Seven quantum particles joined as a network of 13 bonds: bounds from springs

Seven distinguishable particles of mass 1, except that number 1 has mass 2, move in the three-dimensional continuum at zero total momentum. They are bonded along 12, 14, 15, 17, 23, 25, 34, 36, 45, 46, 47, 56, 57, and H = Σpᵢ²/2mᵢ + Σ_bonds v(r), with ħ = 1. Bound the ground-state energy E for v = −1/r and v = r⁴.

Bounds are rounded outwards (lower ones down, upper ones up), and the constants in their formulas in the safe direction. Percentages come from the printed numbers.

If the kinetic energy is at least Σap², with each p conjugate to its bond, then E is at least the sum of the lowest levels e(a) of ap² + v. The naive split divides each particle's 1/2m equally among its bonds. Any springs kr²/2 on the bonds give a split that wastes nothing: if their ground state has ⟨r²⟩ = (3/2)D on a bond, then a = kD²/2 and p = Σₗ⟨rₗ·r⟩pₗ/⟨r²⟩ (optimized Hall–Post). In the tables D, a and e are rounded down in turn, and sums count each bond of a row. For k = 1 the normal modes' z = ω² solve (z − 4)(z⁵ − 20z⁴ + 152z³ − 546z² + 926z − 593) = 0, and are 1.79, 2.61, 3.45, 4, 5.70, 6.45, so Σω = ΣD ≈ 11.74.
bonds | naive a | D | a
12 | 1/16 + 1/6 = 11/48 | 0.85502 | 0.36552
14 | 1/16 + 1/10 = 13/80 | 0.75337 | 0.28378
15 | 1/16 + 1/10 = 13/80 | 0.73635 | 0.27110
17 | 1/16 + 1/6 = 11/48 | 0.83459 | 0.34827
23 | 1/6 + 1/6 = 1/3 | 1.04647 | 0.54754
25 | 1/6 + 1/10 = 4/15 | 0.94966 | 0.45092
34 | 1/6 + 1/10 = 4/15 | 0.95305 | 0.45415
36 | 1/6 + 1/6 = 1/3 | 1.02191 | 0.52215
45 | 1/10 + 1/10 = 1/5 | 0.82938 | 0.34393
46 | 1/10 + 1/6 = 4/15 | 0.93309 | 0.43532
47 | 1/10 + 1/6 = 4/15 | 0.93720 | 0.43917
56 | 1/10 + 1/6 = 4/15 | 0.95593 | 0.45690
57 | 1/10 + 1/6 = 4/15 | 0.93224 | 0.43453

For v = −1/r, scaling gives e(a) = −0.25/a. The best springs obey k ∝ 1/D^(3/2), solved by iteration (0.06 s) and rounded.
bond | naive e | e at k = 1 | tuned k | D | a | e
12 | −1.0910 | −0.6840 | 0.67 | 1.0791 | 0.3900 | −0.6411
14 | −1.5385 | −0.8810 | 0.95 | 0.8523 | 0.3450 | −0.7247
15 | −1.5385 | −0.9222 | 1 | 0.8248 | 0.3401 | −0.7351
17 | −1.0910 | −0.7179 | 0.78 | 0.9731 | 0.3693 | −0.6770
23 | −0.7500 | −0.4566 | 0.38 | 1.5718 | 0.4694 | −0.5326
25 | −0.9375 | −0.5545 | 0.54 | 1.2450 | 0.4185 | −0.5974
34 | −0.9375 | −0.5505 | 0.46 | 1.3804 | 0.4382 | −0.5706
36 | −0.7500 | −0.4788 | 0.38 | 1.5717 | 0.4693 | −0.5328
45 | −1.2500 | −0.7269 | 0.75 | 1.0021 | 0.3765 | −0.6641
46 | −0.9375 | −0.5743 | 0.51 | 1.2967 | 0.4287 | −0.5832
47 | −0.9375 | −0.5693 | 0.6 | 1.1560 | 0.4009 | −0.6236
56 | −0.9375 | −0.5472 | 0.49 | 1.3209 | 0.4274 | −0.5850
57 | −0.9375 | −0.5754 | 0.61 | 1.1432 | 0.3986 | −0.6272
Summing over bonds gives E ≥ −13.6340 (naive), −8.2386 (k = 1) and −8.0944 (tuned k). Parabolas α + 0.28 kr²/2 that touch v lie above it, so envelope theory gives Σα + (3/2)Σω ≤ −10.7954 + 13.6049 × √0.28, and E ≤ −3.5963. A Gaussian with variances sD has ⟨H⟩ ≤ 3.4013/s − 9.6668/√s, so E ≤ −6.8684 at s = 0.495. Write it as exp(−ρ²/4s). Any function of this hyperradius ρ sees at most −0.75585∇² − 39.275/ρ in 18 dimensions, the operator that reproduces those terms, so E ≤ −7.0615.
Thus −8.0944 ≤ E ≤ −7.0615. Relative to the best upper bound, the three splits fall short by 93%, 17% and 15%, and the envelope misses by 49%. Tuning the springs closes 12% of the gap left at k = 1.

For v = r⁴, scaling gives e(a) ≥ 3.79967 a^(2/3). The best springs obey k ∝ D, solved by iteration (0.06 s) and rounded.
bond | naive e | e at k = 1 | tuned k | D | a | e
12 | 1.422 | 1.9424 | 0.86 | 0.91373 | 0.35900 | 1.9192
14 | 1.131 | 1.6408 | 0.77 | 0.82793 | 0.26390 | 1.5632
15 | 1.131 | 1.5915 | 0.76 | 0.80992 | 0.24926 | 1.5049
17 | 1.422 | 1.8808 | 0.84 | 0.90212 | 0.34180 | 1.8574
23 | 1.826 | 2.5430 | 1 | 1.06683 | 0.56906 | 2.6092
25 | 1.574 | 2.2343 | 0.93 | 0.99707 | 0.46227 | 2.2716
34 | 1.574 | 2.2449 | 0.93 | 0.98932 | 0.45512 | 2.2481
36 | 1.826 | 2.4638 | 0.98 | 1.04387 | 0.53393 | 2.5007
45 | 1.299 | 1.8652 | 0.83 | 0.89161 | 0.32991 | 1.8141
46 | 1.574 | 2.1824 | 0.91 | 0.97707 | 0.43437 | 2.1793
47 | 1.574 | 2.1953 | 0.93 | 0.99154 | 0.45716 | 2.2548
56 | 1.574 | 2.2540 | 0.93 | 0.99916 | 0.46421 | 2.2780
57 | 1.574 | 2.1798 | 0.92 | 0.98789 | 0.44892 | 2.2277
Summing over bonds gives E ≥ 19.501 (naive), 27.2182 (k = 1) and 27.2282 (tuned k). Parabolas α + 3.45 kr²/2 that touch v lie below it, so envelope theory gives Σα + (3/2)Σω ≥ −7.736 + 16.684 × √3.45, and E ≥ 23.253. A Gaussian with variances sD has ⟨H⟩ ≤ 4.1713/s + 178.48 s², so E ≤ 27.573 at s = 0.227. Functions of its hyperradius see at most −0.92696∇² + 0.49578 ρ⁴ in 18 dimensions, so E ≤ 27.482.
Thus 27.2282 ≤ E ≤ 27.482. Relative to the best upper bound, the three splits fall short by 29%, 0.96% and 0.92%, and the envelope misses by 15%. Tuning the springs closes 4% of the gap left at k = 1.